Hydrogen in a hard sphere with a field gradient

In atomic units and without spin, H = ½p² − 1/r + 0.2(2z² − x² − y²) in the continuum ball r < 3, with ψ = 0 at its wall. Enclose E, the lowest level with L_z = 0 and even parity in z. Levels are counted within that sector.

Bounds are rounded outwards (lower ones and floors down, upper ones up). Gaps come from the printed numbers.

Split off U = 0.2(2z² − x² − y²), which is at least −1.8 in the ball. The rest separates, and local energies bound its first levels:
level | orbital | at least | with U = −1.8
1 | 1s | −0.424 | −2.224
2 | 2s | 1.111 | −0.689
3 | 3d | 1.292 | −0.508
4 | 5g | 3.237 | 1.437

Try f = (3 − r)Y(0, 0), where Y(ℓ, m) are normalized spherical harmonics with Condon–Shortley signs.
  (2z² − x² − y²)Y(0, 0) = r²[(2√5/5)Y(2, 0)], and ⟨r²⟩ = 18/7.
With ⟨½p²⟩ = 5/9 and ⟨1/r⟩ = 5/6, E ≤ 5/9 − 5/6 ≤ −0.277, and the variance is 0.6018. Temple's bound E ≥ ⟨H⟩ − variance/(ρ − ⟨H⟩) needs a floor ρ under level 2 but above ⟨H⟩, and −0.689 is too low.

To raise it, replace U by sU − 1.8(1 − s), so that every level rises with s. A floor ρ for one level then stays valid at larger s. There, each negative root of (H − ρ)v = μ(H − ρ)²v in a basis gives a floor ρ + 1/μ for one of the levels below (Lehmann). With 56 polynomials, and each s chosen beforehand from their Ritz values:
s | floor used | new floors, from level 1 | seconds, given the matrices
0.75 | 1.437 for level 4 | −0.918, 0.396, 1.321 | 0.003
1 | 1.321 for level 3 | −0.502, 0.736 | 0.002
With ρ = 0.736 as the floor for level 2, the single function f gives about −0.2778 − 0.6018/1.014, so E ≥ −0.88. Four orthogonal functions, each normalized, do better:
function | row of H | row of H² | coefficient
(3 − r)Y(0, 0) | −0.278, 0.441, 0.555, 0 | 0.679, 0.817, 1.217, 0.775 | 15
(3 − r)(r − 3/2)Y(0, 0) | 0.441, 1.167, 0.588, 0.406 | 0.817, 3.622, 2.834, 3.964 | −2
r²(3 − r)Y(2, 0) | 0.555, 0.588, 2.024, 1.034 | 1.217, 2.834, 7.551, 13.124 | −3
r²(3 − r)(r − 21/10)Y(2, 0) | 0, 0.406, 1.034, 5.208 | 0.775, 3.964, 13.124, 51.398 | 1
That mixture has ⟨H⟩ ≈ −111.64/239 ≈ −0.467, ⟨H²⟩ ≈ 90.728/239 ≈ 0.380 and variance 0.162, so −0.61 ≤ E ≤ −0.46.

Lehmann's lower bound is Temple's for the best mixture. Here it and Ritz's upper bound use polynomials in r, x, y and z that vanish at the wall, and Δ ≈ 1.24 is the distance to level 2.
degree | functions | Lehmann from 0.736 | Ritz | gap/Δ | seconds, given the matrices
1 | 1 | −0.88 | −0.27 | 0.49 | 0.003
2 | 2 | −0.68 | −0.40 | 0.23 | 0.003
3 | 4 | −0.515 | −0.486 | 0.023 | 0.003
4 | 6 | −0.5048 | −0.4981 | 0.0054 | 0.003
5 | 9 | −0.50201 | −0.50103 | 7.9e-4 | 0.003
7 | 16 | −0.501765 | −0.501723 | 3.4e-5 | 0.003
9 | 25 | −0.5017460 | −0.5017426 | 2.7e-6 | 0.004
11 | 36 | −0.501742953 | −0.501742915 | 3.1e-8 | 0.004
The first floor, −0.689, is below E itself.

The best function has ⟨2z² − x² − y²⟩ ≈ −0.781 (f has 0), and its largest weights are 0.9603 on Y(0, 0), 0.0387 on Y(2, 0), 9.1e-4 on Y(4, 0) and 1.2e-5 on Y(6, 0) (uncertified).

Scaling the applied field:
factor | steps in s | level 2's floor before | after | lower | upper
0.1 | 1 | 0.931 | 1.081 | −0.42482 | −0.42481
0.3 | 1 | 0.571 | 1.032 | −0.43132 | −0.43131
0.7 | 1 | −0.149 | 0.867 | −0.46234 | −0.46233
1 | 2 | −0.689 | 0.736 | −0.50175 | −0.50174
1.3 | 2 | −1.229 | 0.604 | −0.55672 | −0.55671